Temple and Schur bounds for Fe₄ as a square

All 4 sites are Fe³⁺ (s = 5/2). H = Σ J Sᵢ·Sⱼ over 4 bonds (model values, cm⁻¹):
J = 40 on 2–3
J = 30 on 1–2, 1–4, 3–4
Bound E(S), the lowest energy of total spin S, and find the ground state's spin.

Bounds are rounded outwards (lower ones down, upper ones up), and the squared elements w and the terms of Schur's sum are rounded up. Errors and differences come from the printed numbers.

With S(…) summing spins, H is H₀ = 30 S(1,3)·S(2,4) plus V = 10 S₂·S₃. If S(1,3) and S(2,4) have spins a and b, H₀ has Kambe's levels ε = −15 a(a+1) − 15 b(b+1) + 15 S(S+1). Also 10 S₂·S₃ ≥ −10×(5/2)×(5/2 + 1) = −87.5.

By Weyl, a sector's nth level is at least its nth ε − 87.5; ρ is this bound for n = 2. Its first Kambe state has ⟨H⟩ = η ≥ E, where each bond of V adds J × projection factors × the dot product of the groups it joins. V's squared elements w to other states follow from 6j symbols, and only nonzero ones are listed. Temple gives E ≥ η − Σw/(ρ − η) if η < ρ. The Schur complement gives E ≥ L if L < ρ and Σ w/(ε − 87.5 − L) ≤ η − L.

S = 0, 6 multiplets: (a, b) = (5, 5) at ε = −900, (4, 4) at −600, (3, 3) at −360, (2, 2) at −180, …
  η = −900 + 10×(1/2)×(1/2)×(−30) = −975, and ρ = −687.5.
  To (4, 4) at −600: w = 10²×275/144 < 191
  Temple: E ≥ −975 − 191/287.5 ≥ −975.665.
  Schur: L = −975.663 works, as 191/288.163 ≤ 0.6629 ≤ 0.663.

S = 1, 15 multiplets: (a, b) = (5, 5) at ε = −870, (4, 5) at −720, (5, 4) at −720, (4, 4) at −570, …
  η = −870 + 10×(1/2)×(1/2)×(−29) = −942.5, and ρ = −807.5.
  To (4, 5) at −720: w = 10²×3/8 = 37.5
  To (5, 4) at −720: w = 10²×3/8 = 37.5
  To (4, 4) at −570: w = 10²×11/6 < 183.4
  Temple: E ≥ −942.5 − 258.4/135 ≥ −944.415.
  Schur: L = −943.692 works, as 37.5/136.192 + 37.5/136.192 + 183.4/286.192 ≤ 0.2754 + 0.2754 + 0.6409 = 1.1917 ≤ 1.192.

Diagonalization certifies −975.58851 ≤ E(0) ≤ −975.58850. Errors from that upper end, relative to η − E ≈ −975 + 975.5885 = 0.5885, with Schur and Ritz keeping the lowest Kambe states exactly:
  Weyl: ≥ −987.5 (2024%)
  Temple: ≥ −975.665 (13%)
  1 state: ≥ −975.663 (13%), ≤ −975 (100%)
  2 states: ≥ −975.58872 (0.037%), ≤ −975.5865 (0.34%)
  3 states: ≥ −975.58852 (<0.01%), ≤ −975.58850 (<0.01%)
Second-order perturbation theory, −975 − 191/300 ≈ −975.637, is too low by 8.2% of η − E.

For other spins Weyl gives E(2) ≥ −897.5 from (5, 5), E(3) ≥ −807.5 from (5, 5), E(4) ≥ −687.5 from (5, 5), and no less for the rest. So S = 0 is lowest, by between −943.692 + 975.5885 = 31.8965 and −942.5 + 975.58851 = 33.08851 cm⁻¹.